Three qubits on a triangle with XX coupling, and two modes with longitudinal and bond coupling

With Pauli matrices X, Y, Z and untruncated oscillators a and b, in units of a's quantum,
H = Z₁ + Z₂ + Z₃ + 0.5(X₁X₂ + X₁X₃ + X₂X₃) + a†a + 0.5b†b + 0.5(Z₁ − Z₂ + Z₃)(a + a†) + 0.5(X₁X₂ − X₂X₃)(b + b†).
Bound the ground energy E from below, by sums of squares and by constraints on the ground state's moments.

Bounds are rounded outwards (lower ones down, upper ones up). Gaps and percentages come from the printed numbers, unless stated otherwise.

H is real and commutes with Z₁Z₂Z₃ and the relabelling (3 → 1, 1 → 3, b → −b). A Ritz state with up to 16 quanta gives E ≤ −3.62390, which is S ≈ 0.478 below the uncoupled level at −3.146. Dropping the squares A†A with A = 0.5(Z₁ − Z₂ + Z₃) + a and 0.5A†A with A = X₁X₂ − X₂X₃ + b leaves −1.75 + Z₁ + Z₂ + Z₃ + 0.5(X₁X₂ + Z₁Z₂ − Z₁Z₃ + X₂X₃ + Z₂Z₃) + 1.5X₁X₃, so E ≥ −5.0667, a gap of 3.0 S.

Any other squares A†A may be dropped too, if what remains acts on the qubits alone. Letting A combine a, a†, b, b† and qubit operators of the same symmetry gives −4.0672, closing 69% of that gap. Further terms in A, the best pair first, with the runners-up in brackets:
Y₁Z₂Y₃b and Y₁Z₂Y₃b†: −4.0114, 73% closed (in their place, the pair with X₁X₃b would reach about −4.0114 and that with Z₁Z₃b −4.0395).
X₁Z₂X₃a and X₁Z₂X₃a†: −3.9992, 74% closed (in their place, the pair with Y₁Y₃a would reach about −3.9992 and that with Z₁Z₃a −4.0031).
Z₂b and Z₂b†: −3.9936, 74% closed (in their place, the pair with Y₁Y₃b would reach about −3.9936 and that with Z₁Z₃b −3.9947).
(i(Y₁X₂b − X₂Y₃b)) and (i(Y₁X₂b† − X₂Y₃b†)): −3.7306, 93% closed (in their place, the pair with (i(X₁Y₂Z₃b − Z₁Y₂X₃b)) would reach about −3.7306 and that with (Y₁Y₂b − Y₂Y₃b) −3.9847).
Z₁Z₃a and Z₁Z₃a†: −3.6947, 95% closed (in their place, the pair with (X₁X₂Z₃b − Z₁X₂X₃b) would reach about −3.6984 and that with Z₂a −3.7039).

Pruned and rounded, such a certificate is H = R + Σ Qᵢⱼvᵢ†vⱼ, with Q positive semidefinite and given by its lower triangle:
v = (Z₁ + Z₃, Z₂, a, X₁Z₂X₃a),
Q = [0.253; −0.251, 0.253; 0.5, −0.5, 0.998; 0, 0, 0, 0.002].
v = (X₁X₂ − X₂X₃, i(X₁Y₂ − Y₂X₃), i(Y₁X₂ − X₂Y₃), Y₁Y₂ − Y₂Y₃, Y₁Y₂Z₃ − Z₁Y₂Y₃, b, b†, Y₁Z₂Y₃b, Y₁Z₂Y₃b†),
Q = [0.356; −0.084, 0.031; −0.238, 0.067, 0.184; −0.059, 0.006, 0.03, 0.029; −0.002, −0.038, −0.042, 0.035, 0.161; 0.211, −0.038, −0.109, −0.052, −0.054, 0.19; 0.122, −0.038, −0.111, −0.005, 0.041, 0.019, 0.091; 0.047, 0.022, 0.002, −0.017, −0.134, 0.052, 0.003, 0.164; −0.06, 0.022, 0.055, −0.015, −0.033, −0.003, −0.052, −0.019, 0.055].
Expanding reproduces H's terms with oscillators, for example:
Z₁a: 0.5
Z₂a: −0.5
X₁X₂b: 0.211 + 0.122 + 0.134 + 0.033 = 0.5
a†a: 0.998 + 0.002 = 1
b†b: 0.19 + 0.091 + 0.164 + 0.055 = 0.5
iX₁Y₂b: 0.038 − 0.038 = 0
iY₁X₂b: 0.109 − 0.111 + 0.017 − 0.015 = 0
Y₁Y₂b: 0.002 + 0.055 − 0.052 − 0.005 = 0
iY₁X₂Z₃b: −0.022 + 0.022 = 0
Y₁Y₂Z₃b: −0.047 + 0.06 − 0.054 + 0.041 = 0
What remains is R = −2.427 + 0.442(Z₁ + Z₃) + 0.544Z₂ + 0.5(X₁X₂ + X₂X₃) + 0.334(Z₁Z₂ + Z₂Z₃) + 1.596X₁X₃ + 0.578Y₁Y₃ − 0.354Z₁Z₃ + 0.336X₁Z₂X₃ + 0.216Y₁Z₂Y₃ − 0.008Z₁Z₂Z₃, whose lowest eigenvalue gives E ≥ −4.247. This short version closes 57% of the first gap.

Allowing every A that is linear in the oscillators is the same as minimizing ⟨H⟩ over moments of degree 2 with all ⟨A†A⟩ ≥ 0, and gives −3.6300. An eigenstate also has ⟨[H, O]⟩ = 0, which that optimum violates. Of the most violated cases, these four gain most, with shares from unrounded bounds:
[H, X₁X₂Z₃b] = −0.5Z₃ + 0.5iX₁Y₃ − i(X₁Y₃b + X₂Y₃b) − 0.5X₁X₂Z₃b + 2i(X₁Y₂Z₃b + Y₁X₂Z₃b) + i(X₁Y₃b² + X₁Y₃b†b) − i(X₁Y₂Z₃ab + X₁Y₂Z₃a†b − Y₁X₂Z₃ab − Y₁X₂Z₃a†b) has the mean −0.073. Imposed alone, it closes 22% of what is left.
[H, Y₁Y₂b] = 0.5Z₁Z₂ − 0.5iY₁Z₂X₃ − 2i(X₁Y₂b + Y₁X₂b) − 0.5Y₁Y₂b + i(Y₁Z₂X₃b + Z₁Y₂X₃b) − i(X₁Y₂ab + X₁Y₂a†b − Y₁X₂ab − Y₁X₂a†b) − i(Y₁Z₂X₃b² + Y₁Z₂X₃b†b) has the mean −0.073. Imposed alone, it closes 22% of what is left.
[H, Z₁b] = −0.5iY₁X₂ + 0.5Z₁X₂X₃ − 0.5Z₁b − i(Y₁X₂b + Y₁X₃b) − i(Y₁X₂b² + Y₁X₂b†b) has the mean −0.024. Imposed alone, it closes 18% of what is left.
[H, Z₁Z₂b] = 0.5Y₁Y₂ + 0.5iZ₁Y₂X₃ − 0.5Z₁Z₂b − i(Y₁Z₂X₃b + Z₁Y₂X₃b) + i(Z₁Y₂X₃b² + Z₁Y₂X₃b†b) has the mean −0.024. Imposed alone, it closes 18% of what is left.
A ground state has ⟨O†[H, O]⟩ ≥ 0 as well, since O cannot lower its energy. The cases that limit the fourth moments are
O = a²: ⟨Z₁a†²a − Z₂a†²a + Z₃a†²a + 2a†²a²⟩ ≤ 0.
O = ab: ⟨0.5(Z₁a†b†b − Z₂a†b†b + Z₃a†b†b) + 0.5(X₁X₂a†b†a − X₂X₃a†b†a) + 1.5a†b†ab⟩ ≤ 0.
O = b²: ⟨X₁X₂b†²b − X₂X₃b†²b + b†²b²⟩ ≤ 0.

In the table O runs over the products whose commutator fits the degree, and ⟨Oᵢ†[H, Oⱼ]⟩ is a positive matrix. A row keeps the bound from a subset of its constraints if that came out higher.
constraints | moments | lower bound | gap/S | time
degree 2: squares | 137 | −3.6300 | 0.013 | 30 ms
and [H, O] | 137 | −3.62488 | 0.0021 | 30 ms
and O†[H, O] | 137 | −3.62488 | 0.0021 | 0.1 s
degree 4: squares alone | 595 | −3.6300 | 0.013 | 1 s
and O†[H, O] for O = a², ab, b² | 595 | −3.62473 | 0.0017 | 1 s
and [H, O] | 595 | −3.62404 | 2.9e-4 | 2 s
and O†[H, O] | 595 | −3.62404* | 2.9e-4 | 10 s
*Proved, but the solver was too inaccurate to tell whether these constraints give more.
Squares of degree 4 alone gain nothing, as their quartic terms cannot cancel. The solver's residuals are bounded with the ground state's ‖aᵏψ‖ ≤ 1.5ᵏ and ‖bᵏψ‖ ≤ 2ᵏ, which follow from taking those powers for O.

With ⟨H⟩ held below the Ritz bound, the sixth row encloses these moments of the equal mixture of ground states:
moment | first row's optimum (uncertified) | proved
⟨Z₁⟩ | −0.804 | [−0.830, −0.825]
⟨Z₂⟩ | −0.729 | [−0.764, −0.756]
⟨X₁X₂⟩ | −0.111 | [−0.125, −0.122]
⟨X₁X₃⟩ | −0.398 | [−0.357, −0.348]
⟨Z₁a⟩ | −0.382 | [−0.395, −0.391]
⟨Z₂a⟩ | −0.323 | [−0.350, −0.345]
⟨X₁X₂b⟩ | −0.601 | [−0.54, −0.51]
⟨a²⟩ | 0.221 | [0.218, 0.221]
⟨a†a⟩ | 0.204 | [0.204, 0.208]